Density-matrix bounds for singlet BiCl as its bond stretches, (8e, 6o)

The bond length is set to r = 2.1, 2.46, 3, 3.6, 4.2, 4.9 and 6.2 Å. At each point H is the Coulomb Hamiltonian of 8 electrons in the 6 natural orbitals of a ¹A₂ CASSCF/def2-SVP (core potential on Bi) solution, with 16 inner orbitals (9 a₁, 1 a₂, 3 b₁, 3 b₂) kept full. This finite model is defined by its integrals in double precision, and its lower bounds say nothing about the continuum.

Orbitals at 2.46 Å (C2v labels; main atomic weights):
1 (b₁), 2 (b₂): Cl 3pπ
3 (a₁): σ; Cl 3p 69%, Bi 6p 26%
4 (b₁), 5 (b₂): Bi 6pπ
6 (a₁): σ*; Bi 6p 65%, Cl 3p 22%

E(r) is H's lowest singlet eigenvalue, in millihartree (mEh) from −672.900 hartree. The correlation energy will mean its depth below Φ, the closed-shell determinant of these orbitals with most weight in that state (or the lowest, where none has any). How do the lower bounds hold up along this path, and what do they prove about its shape?

Energy bounds are rounded outwards (lower ones down, upper ones up). The gaps and percentages that follow come from the printed numbers, and are rounded up where marked ≤.

⟨H⟩ is linear in the one- and two-electron density matrices (the moments), so its minimum under conditions that every state obeys is a lower bound, here certified in interval arithmetic. The minimizing moments are called the optimum. With annihilators a, occupations n = a†a and their total N, ⟨B†B⟩ ≥ 0 for any linear combination B of monomials aa (D), a†a† (Q) or a†a (G). For aaa (T1) or a†aa (T2), the three-electron terms cancel in ⟨B†B + BB†⟩ ≥ 0. The moments are spin-invariant, and obey the sum rules ⟨X(N − 8)⟩ = ⟨XS_z⟩ = 0 for X = 1 or a†a.

Full CI gives the trial state Ψ (¹A₂), which is numerically exact, so the gaps below are the lower bounds' own slack.
r | natural occupations | weight of Φ | correlation energy | E ≤
2.1 Å | 1.99 1.99 1.98 1.01 1.01 0.02 | < 0.01 | 33.0 | 25.005
2.46 Å | 1.99 1.99 1.96 1.01 1.01 0.04 | < 0.01 | 37.2 | −36.994
3 Å | 1.99 1.99 1.91 1.01 1.01 0.09 | < 0.01 | 46.4 | −8.584
3.6 Å | 1.99 1.99 1.70 1.01 1.01 0.30 | < 0.01 | 71.5 | 32.721
4.2 Å | 1.99 1.99 1.37 1.01 1.01 0.64 | < 0.01 | 114 | 49.741
4.9 Å | 2.00 2.00 1.14 1.00 1.00 0.87 | < 0.01 | 155 | 53.955
6.2 Å | 2.00 2.00 1.02 1.00 1.00 0.98 | < 0.01 | 189 | 54.720
At every point, Φ is a poor reference. It may lie well above the Hartree–Fock determinant, which would make the relative gaps there look smaller.

Lower bounds, with each gap as a share of the correlation energy:
r | DQ | DQG | DQG+T1 | DQG+T1+T2
2.1 Å | −11.9 (112%) | 24.587 (1.3%) | 24.650 (1.1%) | 24.972 (0.10%)
2.46 Å | −81.0 (118%) | −37.379 (1.0%) | −37.271 (0.74%) | −37.025 (0.083%)
3 Å | −69.8 (132%) | −8.854 (0.58%) | −8.733 (0.32%) | −8.596 (0.026%)
3.6 Å | −87.9 (169%) | 32.400 (0.45%) | 32.659 (0.087%) | 32.713 (0.011%)
4.2 Å | −100.0 (131%) | 49.320 (0.37%) | 49.710 (0.027%) | 49.735 (0.0053%)
4.9 Å | −110.4 (106%) | 53.674 (0.18%) | 53.948 (0.0045%) | 53.953 (≤ 0.0013%)
6.2 Å | −126.2 (96%) | 54.707 (0.0069%) | 54.719 (≤ 0.00053%) | 54.719 (≤ 0.00053%)
mean seconds | 0.02 | 0.03 | 0.06 | 0.2

Next is the DQG optimum, uncertified. An eigenvalue is the least value of a condition's mean square over B with coefficients of norm 1 (– if above −10⁻⁵). At every point another singlet is so close that the optimum may resemble a mixture of states.
r | DQG gap | largest difference from Ψ's occupations | T1 eigenvalue | T2 eigenvalue | gap closed by T1
2.1 Å | 0.418 | 0.0009 | −0.0012 | −0.0016 | 15%
2.46 Å | 0.385 | 0.0012 | −0.0018 | −0.0026 | 28%
3 Å | 0.270 | 0.0015 | −0.0032 | −0.0047 | 45%
3.6 Å | 0.321 | 0.011 | −0.013 | −0.021 | 81%
4.2 Å | 0.421 | 0.052 | −0.049 | −0.067 | 93%
4.9 Å | 0.281 | 0.13 | −0.091 | −0.13 | 98%
6.2 Å | 0.013 | 0.0058 | −0.0084 | −0.012 | 92%

At 2.46 Å, Ψ has the leading weights |222110⟩ 0.976, |220112⟩ 0.012, |121211⟩ 0.0046 (digits are occupations of that point's natural orbitals, in order). The DQG optimum violates T2, for example on orbitals 3 [σ] and 6 [σ*]. For B = a†₆↓a₆↑a₃↑ (braces are anticommutators), {B†, B} = n₃↑n₆↑(1−n₆↓) + (1−n₃↑)(1−n₆↑)n₆↓ = n₆↓ + n₃↑n₆↑ − n₃↑n₆↓ − n₆↑n₆↓ has the mean 0.0001 in Ψ, but −0.0003 in that optimum. Alone, this inequality gives E ≥ −37.365, closing 3.6% of the gap.

That optimum also violates T1, for example on orbitals 3 [σ], 4, 5 [Bi 6pπ] and 6 [σ*]. Take B₁ = a₅↓a₅↑a₃↑, B₂ = a₄↓a₄↑a₃↑ and B₃ = a₆↑a₃↓a₃↑.
rounded mean of | Ψ | DQG
{B₁†, B₁} = n₃↑n₅↑n₅↓ + (1−n₃↑)(1−n₅↑)(1−n₅↓) = 1 − n₃↑ − n₅↑ − n₅↓ + n₃↑n₅↑ + n₃↑n₅↓ + n₅↑n₅↓ | 0.00359 | 0.25130
{B₂†, B₂} = n₃↑n₄↑n₄↓ + (1−n₃↑)(1−n₄↑)(1−n₄↓) | 0.00359 | 0.25130
{B₃†, B₃} = n₃↑n₃↓n₆↑ + (1−n₃↑)(1−n₃↓)(1−n₆↑) | 0.00040 | 0.00033
{B₁†, B₂} = [n₃↑ + (1−n₃↑)]a†₅↑a†₅↓a₄↓a₄↑ = a†₅↑a†₅↓a₄↓a₄↑ | 0.00000 | −0.24661
{B₁†, B₃} = [n₃↑ + (1−n₃↑)]a†₅↑a†₅↓a₆↑a₃↓ = a†₅↑a†₅↓a₆↑a₃↓ | −0.00019 | −0.00124
{B₂†, B₃} = [n₃↑ + (1−n₃↑)]a†₄↑a†₄↓a₆↑a₃↓ = a†₄↑a†₄↓a₆↑a₃↓ | −0.00019 | −0.00124
For B = B₁ + B₂ + 3B₃, the last column gives ⟨B†B + BB†⟩ = 0.25130 + 0.25130 + 9×0.00033 − 2×0.24661 − 6×0.00124 − 6×0.00124 = −0.00253, against 0.00850 in Ψ. Alone, this 3×3 block gives E ≥ −37.377, closing 0.5% of the gap.

At 4.2 Å, where the DQG gap is largest in mEh, Ψ has the leading weights |222110⟩ 0.672, |220112⟩ 0.305, |121211⟩ 0.0045. The DQG optimum violates T1, for example on orbitals 3 [σ] and 6 [σ*]. For B = a₆↑a₃↓a₃↑, {B†, B} = n₃↑n₃↓n₆↑ + (1−n₃↑)(1−n₃↓)(1−n₆↑) = 1 − n₃↑ − n₃↓ − n₆↑ + n₃↑n₃↓ + n₃↑n₆↑ + n₃↓n₆↑ has the mean 0.005 in Ψ, but −0.032 in that optimum. Alone, this inequality gives E ≥ 49.379, closing 14% of the gap.

That optimum also violates T2, for example on orbitals 3 [σ] and 4, 5 [Bi 6pπ]. For B = a†₃↓a₅↑a₄↑, {B†, B} = (1−n₃↓)n₄↑n₅↑ + n₃↓(1−n₄↑)(1−n₅↑) = n₃↓ − n₃↓n₄↑ − n₃↓n₅↑ + n₄↑n₅↑ has the mean 0.007 in Ψ, but −0.014 in that optimum. Alone, this inequality gives E ≥ 49.346, closing 6.2% of the gap.

One point's lower bound and another's upper bound enclose E(6.2 Å) − E(2.46 Å), which the trial energies put at 91.714.
conditions | at least | at most | width over that
DQG | 54.707 − (−36.994) = 91.701 | 54.720 − (−37.379) = 92.099 | 0.43%
DQG+T1 | 54.719 − (−36.994) = 91.713 | 54.720 − (−37.271) = 91.991 | 0.30%
DQG+T1+T2 | 54.719 − (−36.994) = 91.713 | 54.720 − (−37.025) = 91.745 | 0.035%
DQG proves that 2.46 Å is the lowest of these points in this orbital space, whereas DQ cannot rule out 3 Å, 3.6 Å, 4.2 Å, 4.9 Å or 6.2 Å.